A moment hierarchy for spins 5/2 on a polyhedron of 12 triangles, 6 quadrilaterals and 2 hexagons

All 18 sites have spin s = 5/2. H = Σ J Sᵢ·Sⱼ over 36 bonds:
J = 1 on the path 1–2–…–18, 1–3, 1–9, 2–9, 2–12, 3–5, 3–14, 4–6, 5–15, 6–8, 6–16, 7–9, 8–18, 10–12, 10–18, 11–18, 12–14, 13–15, 15–17, 16–18
It has 1.0×10¹⁴ states and 12 site symmetries. Enclose its ground-state energy E₀.

Bounds are rounded outwards (lower ones down, upper ones up). Gaps and percentages come from the printed bounds.

Luttinger–Tisza. As a matrix, J + diag(μ) ⪰ 0 for μ = 1 on {1,4,7,11,13,17}, 2 on {2,5,8,10,14,16} and 5 on {3,6,9,12,15,18}. Then H + ½Σ μSᵢ² is a sum of squares, and E₀ ≥ −½Σ μ s(s+1) = −½(6×1×8.75 + 6×2×8.75 + 6×5×8.75) ≥ −210.00. With s² instead, unentangled states have ⟨H⟩ ≥ −150.00.

Or split H into solvable pieces and their symmetry images, and add up the minima. S(A) sums the spins on the sites A:
  0.5 S₃·S(1,2,14) ≥ −0.5×(5/2)×(15/2 + 1) = −10.625 [12 images]
  0.25 S(1,2,3)² ≥ 0.25×(1/2)×(3/2) = 0.1875 [12 images]
Pairs in several pieces get their full J: 2×0.5 = 1 on 1–2, 1–3, 2–3, 2–12 (and pairs equivalent by symmetry). Subtract the squares' s(s+1) terms, 9×8.75 = 78.75. So E₀ ≥ −12×10.625 + 12×0.1875 − 78.75 = −204. Luttinger–Tisza's optimum would make 0.5 S₃·S(1,2,14) ≈ −13.1, below its minimum.

Matrix-product states of spin 15 keeping 10, 30, 100 and 300 multiplets (69 s) certify E₀ ≤ −161.65, −162.90, −163.15 and −163.16. From below, minimize ⟨H⟩ over moments that obey ⟨O†O⟩ ≥ 0 for O in a growing span of operators, and two commutator conditions that any ground state meets. Quadratics are Sᵢ·Sⱼ, Sᵢ×Sⱼ and the symmetric traceless tensors SᵢᵃSⱼᵇ (also with i = j). Gaps are relative to the best trial energy, −163.16:
  the identity and the 18 spins, which is Luttinger–Tisza with the best μ (21 moments, <0.1 s): E₀ ≥ −210.00, gap 29%
  + quadratics on the 36 bonds (255 moments, 0.2 s): E₀ ≥ −166.23, gap 1.9%
  + quadratics on 96 pairs within distance 2 (922 moments, 2 s): E₀ ≥ −164.00, gap 0.51%
  + quadratics on all 153 pairs (1116 moments, 4 s): E₀ ≥ −163.76, gap 0.37%
  + ⟨[H, Sᵢ·Sⱼ×Sₖ]⟩ = 0 (1116 moments, 4 s): E₀ ≥ −163.74, gap 0.36%
  + ⟨[O†, [H, O]]⟩ ≥ 0 (1116 moments, 13 s): E₀ ≥ −163.71, gap 0.34%
So −9.095 ≤ E₀/18 ≤ −9.064. Entanglement gains at least −150 + 163.16 = 13.16, and the enclosure's width, 0.55, is 4.2% of that.

The quadratics gain 46.24 in reaching −163.76. That bound falls to −167.99 (9% of the gain lost) without Sᵢ·Sⱼ, falls to −196.20 (70% of the gain lost) without Sᵢ×Sⱼ and barely changes without the tensors.

Uncertified mean ⟨Sᵢ·Sⱼ⟩ in the last relaxation (trial state in brackets), for 78 of the 153 pairs:
  distance 1: 4.29 (6.14) on 6 pairs like 1–2, −6.27 (−6.71) on 12 pairs like 1–3, −6.14 (−6.59) on 12 pairs like 2–3, −6.75 (−6.74) on 6 pairs like 2–12
  distance 2: 6.02 (6.12) on 6 pairs like 1–4, 4.47 (6.04) on 12 pairs like 1–5, 5.60 (6.04) on 12 pairs like 1–10
  distance 3: −5.45 (−5.89) on 6 pairs like 1–6
  distance 4: 5.44 (5.92) on 6 pairs like 1–16
The pieces' gap of 25% arises as the trial state's unrounded correlations give 0.5 S₃·S(1,2,14) ≈ −10.02 against −10.625 and 0.25 S(1,2,3)² ≈ 3.0 against 0.1875.

With ⟨H⟩ at most the trial energy, quadratics and commutators certify that in any ground state ⟨Sᵢ·Sⱼ⟩, averaged over the 6 pairs like 1–2, is in [2.29, 6.16], out of [−8.75, 6.25]. Likewise 108.6 ≤ S(S+1) ≤ 240.9, so the total spin is between 10 and 15.